Sums of squares for a spin-½ chain with XXZ, XZX and ZZ terms

Each site n ∈ ℤ has a spin ½, with Pauli matrices Xₙ, Yₙ, Zₙ, and

H = Σₙ [−XₙXₙ₊₁Zₙ₊₂ + 0.5 XₙZₙ₊₁Xₙ₊₂ − 2 ZₙZₙ₊₁].

Bound the ground-state energy per site, e, by writing H as a constant plus squares.

Bounds are rounded outwards (lower ones down, upper ones up), but values after ≈ are rounded to the nearest. Gaps come from the printed numbers.

Term by term, e ≥ −3.5. Anticommuting terms do better: (−X₁X₂Z₃ − 2Z₂Z₃ + 0.5X₃Z₄X₅)² = 5.25, so e ≥ −√5.25 ≥ −2.292.

A square A†A has a nonnegative mean, and a Pauli string's lies in [−1, 1]. Write ≃ for equality once summed over translates.
A = 9 − 8Z₂Z₃ − 3X₁X₂Z₃ + 3X₃Z₄X₅ has A†A = 163 − 144Z₂Z₃ − 54X₁X₂Z₃ + 54X₃Z₄X₅ ≃ 163 − 144Z₁Z₂ − 54X₁X₂Z₃ + 54X₁Z₂X₃.
B = 9 − 8Z₂Z₃ − 3X₁X₂Z₃ − 3X₃X₄Z₅ has B†B = 163 − 144Z₂Z₃ − 54X₁X₂Z₃ − 54X₃X₄Z₅ ≃ 163 − 144Z₁Z₂ − 108X₁X₂Z₃.
The summand of H is then ≃ (1/108) A†A + (1/216) B†B − 163/72, so e ≥ −163/72 ≈ −2.2639.

A better choice:
C = 5 − 12Z₂Z₃ + 6Z₄Z₅ − 8iX₁Y₃ − 4X₁X₂Z₃ − 6X₁Z₂X₃ has C†C = 321 + 64X₂X₃ + 48Y₂Y₃ − 216Z₂Z₃ + 60Z₄Z₅ − 40X₁X₂Z₃ + 132X₁Z₂X₃ − 144Z₂Z₃Z₄Z₅ − 48X₁X₂Z₃Z₄Z₅ − 72X₁Z₂X₃Z₄Z₅ ≃ 321 + 64X₁X₂ + 48Y₁Y₂ − 156Z₁Z₂ − 40X₁X₂Z₃ + 132X₁Z₂X₃ − 144Z₁Z₂Z₃Z₄ − 48X₁X₂Z₃Z₄Z₅ − 72X₁Z₂X₃Z₄Z₅.
D = 10 − 7Z₂Z₃ − 2Z₁Z₃ − 3X₁X₂Z₃ − X₂X₃Z₄ − 3X₃X₄Z₅ + X₃Z₄X₅ has D†D = 173 + 28Z₁Z₂ − 140Z₂Z₃ − 6Y₄Y₅ − 40Z₁Z₃ − 2X₂X₅ − 60X₁X₂Z₃ − 20X₂X₃Z₄ − 14Y₂Y₃Z₄ − 60X₃X₄Z₅ + 20X₃Z₄X₅ ≃ 173 − 6Y₁Y₂ − 112Z₁Z₂ − 40Z₁Z₃ − 2X₁X₄ − 140X₁X₂Z₃ + 20X₁Z₂X₃ − 14Y₁Y₂Z₃.
E = 12 + 2iY₂X₃ − 8Z₂Z₃ − 3Z₃Z₄ − Z₄Z₅ − 2X₁X₂Z₃ + X₂X₃Z₄ + X₂Z₃X₄ − 2X₃X₄Z₅ + 2X₃Z₄X₅ has E†E = 236 − 192Z₂Z₃ + 2Y₃Y₄ − 72Z₃Z₄ − 8Y₄Y₅ − 24Z₄Z₅ + 44Z₂Z₄ + 6Z₃Z₅ − 4X₁X₄ + 4X₂X₅ − 48X₁X₂Z₃ + 24X₂X₃Z₄ + 24X₂Z₃X₄ + 28Y₂Y₃Z₄ − 48X₃X₄Z₅ + 48X₃Z₄X₅ − 12Y₃Y₄Z₅ + 12X₁X₂Z₄ − 2X₂X₃Z₅ + 4X₂Y₃Y₄X₅ + 16Z₂Z₃Z₄Z₅ + 4X₁X₂Z₃Z₄Z₅ ≃ 236 − 6Y₁Y₂ − 288Z₁Z₂ + 50Z₁Z₃ − 72X₁X₂Z₃ + 72X₁Z₂X₃ + 16Y₁Y₂Z₃ + 10X₁X₂Z₄ + 4X₁Y₂Y₃X₄ + 16Z₁Z₂Z₃Z₄ + 4X₁X₂Z₃Z₄Z₅.
F = 2Y₂X₃ − iZ₂Z₃ + 2iZ₄Z₅ + iX₁Z₂X₃ − 2iX₂X₃Z₄ − iX₂Z₃X₄ has F†F = 15 − 4X₁X₂ + 4Y₃Y₄ − 8Z₂Z₄ − 4Y₂Y₃Z₄ − 8X₂X₃Z₅ − 2X₁Y₂Y₃X₄ − 4Z₂Z₃Z₄Z₅ + 4X₁Z₂X₃Z₄Z₅ ≃ 15 − 4X₁X₂ + 4Y₁Y₂ − 8Z₁Z₃ − 4Y₁Y₂Z₃ − 8X₁X₂Z₄ − 2X₁Y₂Y₃X₄ − 4Z₁Z₂Z₃Z₄ + 4X₁Z₂X₃Z₄Z₅.
The summand of H is then ≃ 0.00038 C†C + 0.00446 D†D + 0.005 E†E + 0.0063 F†F − 2.16806 + 0.00088 X₁X₂ + 0.01332 Y₁Y₂ − 0.0012 Z₁Z₂ − 0.0212 Z₁Z₃ + 0.00892 X₁X₄ − 0.0004 X₁X₂Z₃ + 0.00064 X₁Z₂X₃ + 0.00764 Y₁Y₂Z₃ + 0.0004 X₁X₂Z₄ − 0.0074 X₁Y₂Y₃X₄ − 0.00008 Z₁Z₂Z₃Z₄ − 0.00176 X₁X₂Z₃Z₄Z₅ + 0.00216 X₁Z₂X₃Z₄Z₅, so e ≥ −2.23406, after subtracting the sizes of the leftover strings.

Matrix-product states of bond dimension χ give e ≤ −2.1396 (χ = 2), −2.14693 (χ = 4) and −2.14696 (χ = 8 to 32). From its unrounded means, the best has ⟨C†C⟩ = 17.47, ⟨D†D⟩ = 3.34, ⟨E†E⟩ = 3.6 and ⟨F†F⟩ = 1.19. With their weights these contribute 0.0066 + 0.0149 + 0.0180 + 0.0075 = 0.0470 to its excess of about 0.0871 over −2.23406, and the leftover strings the rest. The best product state found has −2.00000, which puts the correlation energy at about 0.14696. Gaps to −2.14696 below are fractions of that.

A semidefinite program finds the best squares built from all strings, of limited length, in a window of sites, with leftover terms of H bounded by their size:

most factors | most sites spanned | window | strings | e ≥ | gap | time
1 | 1 | 4 | 13 | −3.5 | 921% | 0.01 s
1 | 1 | 12 | 37 | −3.5 | 921% | 0.02 s
2 | 2 | 4 | 40 | −2.278 | 89% | 0.02 s
2 | 2 | 10 | 112 | −2.223 | 52% | 0.1 s
2 | 3 | 6 | 100 | −2.187 | 27% | 0.09 s
3 | 3 | 4 | 112 | −2.278 | 89% | 0.06 s
3 | 3 | 6 | 208 | −2.1511 | 2.8% | 0.6 s
2 | 3 | 10 | 184 | −2.176 | 20% | 0.6 s
3 | 3 | 8 | 304 | −2.14780 | 0.57% | 3 s
3 | 4 | 6 | 397 | −2.1511 | 2.8% | 2 s

So −2.14780 ≤ e ≤ −2.14696. The lower bound comes from the row (3, 3, 8), by a separate certificate that is not printed.

uncertified mean | best row's optimum | trial state
XₙXₙ₊₁Zₙ₊₂ | 0.244 | 0.242
XₙZₙ₊₁Xₙ₊₂ | −0.100 | −0.096
ZₙZₙ₊₁ | 0.927 | 0.928
XₙXₙ₊₁ | 0.221 | 0.227
YₙYₙ₊₁ | −0.249 | −0.255
ZₙZₙ₊₂ | 0.868 | 0.870
XₙXₙ₊₃ | −0.041 | −0.037
YₙYₙ₊₁Zₙ₊₂ | −0.240 | −0.239
XₙXₙ₊₁Zₙ₊₃ | 0.219 | 0.218